Bazley against Temple for masses 1, 1 and 200 and charges −1, −1 and 2

In the 3D continuum (ħ = 1), three particles with masses 1, 1 and 200 and charges −1, −1 and 2 have
H = p₁²/2 + p₂²/2 + p₃²/400 + 1/r₁₂ − 2/r₁₃ − 2/r₂₃.
E is the bottom of the spectrum at zero total momentum, with no exchange symmetry imposed.

Final and intermediate bounds are rounded outwards (lower ones down, upper ones up). Gaps come from the printed bounds.

1. Bazley's projection. Dropping p₃²/400 leaves the masses 1 and 1 around a fixed centre. Without 1/r₁₂ the ground state is exp(−2r₁₃ − 2r₂₃), at −2 − 2 = −4, and the next level is 3/2 higher. That alone gives E ≥ −4. The bare ground state has ⟨r₁₂⟩ = 35/(16·2) = 35/32, so by Cauchy–Schwarz 1/r₁₂ is at least 1/(35/32) times its projector. That lifts this one state and leaves the next level where it is.
E ≥ −4 + min(1/(35/32), 3/2) = −108/35 ≥ −3.086. It also shows that H's second level is at least −2.5.

2. Unscreened exponents. For ψ = exp(−1.99r₁₃ − 1.99r₂₃),
Hψ/ψ = −3.9799005 − 0.00005/r₁₃ − 0.00005/r₂₃ + 1/r₁₂ − 0.0198005·cos θ, with θ the angle at 3.
1/r₁₃ has mean and standard deviation 1.99, and 1/r₂₃ has 1.99; cos θ has mean 0 and variance 1/3. These are independent.
⟨1/r₁₂⟩ = 5·1.99/8 = 1.24375
⟨1/r₁₂²⟩ = 2·1.99²/3 ≈ 2.640067, so Var(1/r₁₂) ≈ 1.0932
⟨1/(r₁₂r₁₃)⟩ = ⟨1/(r₁₂r₂₃)⟩ = 3·1.99²/4 = 2.970075, so each covariance is about 0.49501
⟨cos θ/r₁₂⟩ = 1.99/8 = 0.24875
H's mean is −3.9799005 − 0.00005·1.99 − 0.00005·1.99 + 1.24375, between −2.737 and −2.736, so E ≤ −2.736. Its variance, about (0.00005·1.99)² + (0.00005·1.99)² + 0.0198005²/3 + 1.0932 − 0.0001·0.49501 − 0.0001·0.49501 − 0.039601·0.24875, is at most 1.084.
Temple's inequality, mean − variance/(second level − mean), gives E ≥ −2.737 − 1.084/(2.736 − 2.5) ≥ −7.331.

3. Screened exponents. For ψ = exp(−1.7r₁₃ − 1.7r₂₃),
Hψ/ψ = −2.90445 − 0.2915/r₁₃ − 0.2915/r₂₃ + 1/r₁₂ − 0.01445·cos θ.
1/r₁₃ has mean and standard deviation 1.7, and 1/r₂₃ has 1.7.
⟨1/r₁₂⟩ = 5·1.7/8 = 1.0625
⟨1/r₁₂²⟩ = 2·1.7²/3 ≈ 1.92667, so Var(1/r₁₂) ≈ 0.79776
⟨1/(r₁₂r₁₃)⟩ = ⟨1/(r₁₂r₂₃)⟩ = 3·1.7²/4 = 2.1675, so each covariance is about 0.36125
⟨cos θ/r₁₂⟩ = 1.7/8 = 0.2125
H's mean is −2.90445 − 0.2915·1.7 − 0.2915·1.7 + 1.0625, between −2.834 and −2.833, so E ≤ −2.833. Its variance, about (0.2915·1.7)² + (0.2915·1.7)² + 0.01445²/3 + 0.79776 − 0.583·0.36125 − 0.583·0.36125 − 0.0289·0.2125, is at most 0.8617.
Temple's inequality gives E ≥ −2.834 − 0.8617/(2.833 − 2.5) ≥ −5.422.

Result: −3.086 ≤ E ≤ −2.833. Relative to the trial state's total binding, 2.833, the gaps are 41.2% (no repulsion), 8.9% (Bazley), 159% (Temple, unscreened exponents) and 91.4% (Temple, screened exponents). A large basis gives −2.889 (uncertified), 0.197 above the lower bound and 0.056 below the upper. By Eckart's inequality, the ground state's weight in exp(−1.7r₁₃ − 1.7r₂₃) is at least (2.833 − 2.5)/(3.086 − 2.5) ≥ 0.56.

Second case. Bazley against Temple for masses 1, 1 and ∞ and charges −1, −1 and 2. Three particles with masses 1, 1 and ∞ and charges −1, −1 and 2 have
H = p₁²/2 + p₂²/2 + 1/r₁₂ − 2/r₁₃ − 2/r₂₃.
E is the bottom of the spectrum, with particle 3 fixed, with no exchange symmetry imposed.

1. Bazley's projection. Without 1/r₁₂ the ground state is exp(−2r₁₃ − 2r₂₃), at −2 − 2 = −4, and the next level is 3/2 higher. That alone gives E ≥ −4. The bare ground state has ⟨r₁₂⟩ = 35/(16·2) = 35/32, so by Cauchy–Schwarz 1/r₁₂ is at least 1/(35/32) times its projector.
E ≥ −4 + min(1/(35/32), 3/2) = −108/35 ≥ −3.086. It also shows that H's second level is at least −2.5.

2. Unscreened exponents. For ψ = exp(−2r₁₃ − 2r₂₃),
Hψ/ψ = −4 + 1/r₁₂.
1/r₁₃ has mean and standard deviation 2, and 1/r₂₃ has 2, independently.
⟨1/r₁₂⟩ = 5·2/8 = 1.25
⟨1/r₁₂²⟩ = 2·2²/3 ≈ 2.66667, so Var(1/r₁₂) ≈ 1.1042
⟨1/(r₁₂r₁₃)⟩ = ⟨1/(r₁₂r₂₃)⟩ = 3·2²/4 = 3, so each covariance is about 0.5
H's mean is −4 + 1.25, or −2.75, so E ≤ −2.75. Its variance, about 1.1042, is at most 1.105.
Temple's inequality, mean − variance/(second level − mean), gives E ≥ −2.75 − 1.105/(2.75 − 2.5) = −7.17.

3. Screened exponents. For ψ = exp(−1.7r₁₃ − 1.7r₂₃),
Hψ/ψ = −2.89 − 0.3/r₁₃ − 0.3/r₂₃ + 1/r₁₂.
1/r₁₃ has mean and standard deviation 1.7, and 1/r₂₃ has 1.7, independently.
⟨1/r₁₂⟩ = 5·1.7/8 = 1.0625
⟨1/r₁₂²⟩ = 2·1.7²/3 ≈ 1.92667, so Var(1/r₁₂) ≈ 0.79776
⟨1/(r₁₂r₁₃)⟩ = ⟨1/(r₁₂r₂₃)⟩ = 3·1.7²/4 = 2.1675, so each covariance is about 0.36125
H's mean is −2.89 − 0.3·1.7 − 0.3·1.7 + 1.0625, between −2.848 and −2.847, so E ≤ −2.847. Its variance, about (0.3·1.7)² + (0.3·1.7)² + 0.79776 − 0.6·0.36125 − 0.6·0.36125, is at most 0.8845.
Temple's inequality gives E ≥ −2.848 − 0.8845/(2.847 − 2.5) ≥ −5.397.

4. Retuned exponents, aimed at Temple's bound. For ψ = exp(−1.77r₁₃ − 1.77r₂₃),
Hψ/ψ = −3.1329 − 0.23/r₁₃ − 0.23/r₂₃ + 1/r₁₂.
1/r₁₃ has mean and standard deviation 1.77, and 1/r₂₃ has 1.77, independently.
⟨1/r₁₂⟩ = 5·1.77/8 = 1.10625
⟨1/r₁₂²⟩ = 2·1.77²/3 = 2.0886, so Var(1/r₁₂) ≈ 0.86481
⟨1/(r₁₂r₁₃)⟩ = ⟨1/(r₁₂r₂₃)⟩ = 3·1.77²/4 = 2.349675, so each covariance is about 0.39161
H's mean is −3.1329 − 0.23·1.77 − 0.23·1.77 + 1.10625, between −2.841 and −2.840, so E ≤ −2.840. Its variance, about (0.23·1.77)² + (0.23·1.77)² + 0.86481 − 0.46·0.39161 − 0.46·0.39161, is at most 0.8360.
Temple's inequality gives E ≥ −2.841 − 0.8360/(2.840 − 2.5) ≥ −5.300.

Result: −3.086 ≤ E ≤ −2.847. Relative to the trial state's total binding, 2.847, the gaps are 40.5% (no repulsion), 8.4% (Bazley), 152% (Temple, unscreened exponents), 89.6% (Temple, screened exponents) and 86.2% (Temple, retuned exponents). A large basis gives −2.904 (uncertified). By Eckart's inequality, the ground state's weight in exp(−1.7r₁₃ − 1.7r₂₃) is at least (2.847 − 2.5)/(3.086 − 2.5) ≥ 0.59.

Third case. Three particles with masses 1, 1 and ∞ and charges −3/4, −1 and 2 have
H = p₁²/2 + p₂²/2 + 3/(4r₁₂) − 3/(2r₁₃) − 2/r₂₃.
E is the bottom of the spectrum, with particle 3 fixed, with no exchange symmetry imposed.

1. Bazley's projection. Without 3/(4r₁₂) the ground state is exp(−3r₁₃/2 − 2r₂₃), at −9/8 − 2 = −25/8, and the next level is 27/32 higher. That alone gives E ≥ −3.125. The bare ground state has ⟨r₁₂⟩ = 3/3 + 3/4 − (3·(3/2)² + 7·(3/2)·2 + 3·2²)/(2·(7/2)³) ≤ 1.287, so by Cauchy–Schwarz 3/(4r₁₂) is at least (3/4)/1.287 times its projector.
E ≥ −25/8 + min((3/4)/1.287, 27/32) = −8725/3432 ≥ −2.5423. It also shows that H's second level is at least −2.2813.

2. Screened exponents. For ψ = exp(−1.1r₁₃ − 1.9r₂₃),
Hψ/ψ = −2.41 − 0.4/r₁₃ − 0.1/r₂₃ + 3/(4r₁₂).
1/r₁₃ has mean and standard deviation 1.1, and 1/r₂₃ has 1.9, independently. Particle 2's cloud has the potential 1/r − (1.9 + 1/r)e^(−3.8r), and ⟨1/r₁₂²⟩ = ∫k dk/((1 + k²/4.84)(1 + k²/14.44))².
⟨1/r₁₂⟩ = 1.1·1.9·(1.1² + 3·1.1·1.9 + 1.9²)/3³ ≈ 0.85844815
⟨1/r₁₂²⟩ = 2·2.09²·4.82/2.4² − 8·2.09⁴·ln(1.9/1.1)/2.4³ ≈ 1.2756531, so Var(1/r₁₂) ≈ 0.53872
⟨1/(r₁₂r₁₃)⟩ = 1.1²·1.9·4.9/3² ≈ 1.2516778, so their covariance is about 0.30738
⟨1/(r₁₂r₂₃)⟩ = 1.9²·1.1·4.1/3² ≈ 1.8090111, so their covariance is about 0.17796
H's mean is −2.41 − 0.4·1.1 − 0.1·1.9 + (3/4)·0.85844815, between −2.3962 and −2.3961, so E ≤ −2.3961. Its variance, about (0.4·1.1)² + (0.1·1.9)² + (9/16)·0.53872 − 0.6·0.30738 − 0.15·0.17796, is at most 0.3217.
Temple's inequality, mean − variance/(second level − mean), gives E ≥ −2.3962 − 0.3217/(2.3961 − 2.2813) ≥ −5.1985.

Result: −2.5423 ≤ E ≤ −2.3961. Relative to the trial state's total binding, 2.3961, the gaps are 30.4% (no repulsion), 6.1% (Bazley) and 117% (Temple, screened exponents). A large basis gives −2.4228 (uncertified). By Eckart's inequality, the ground state's weight in exp(−1.1r₁₃ − 1.9r₂₃) is at least (2.3961 − 2.2813)/(2.5423 − 2.2813) ≥ 0.43.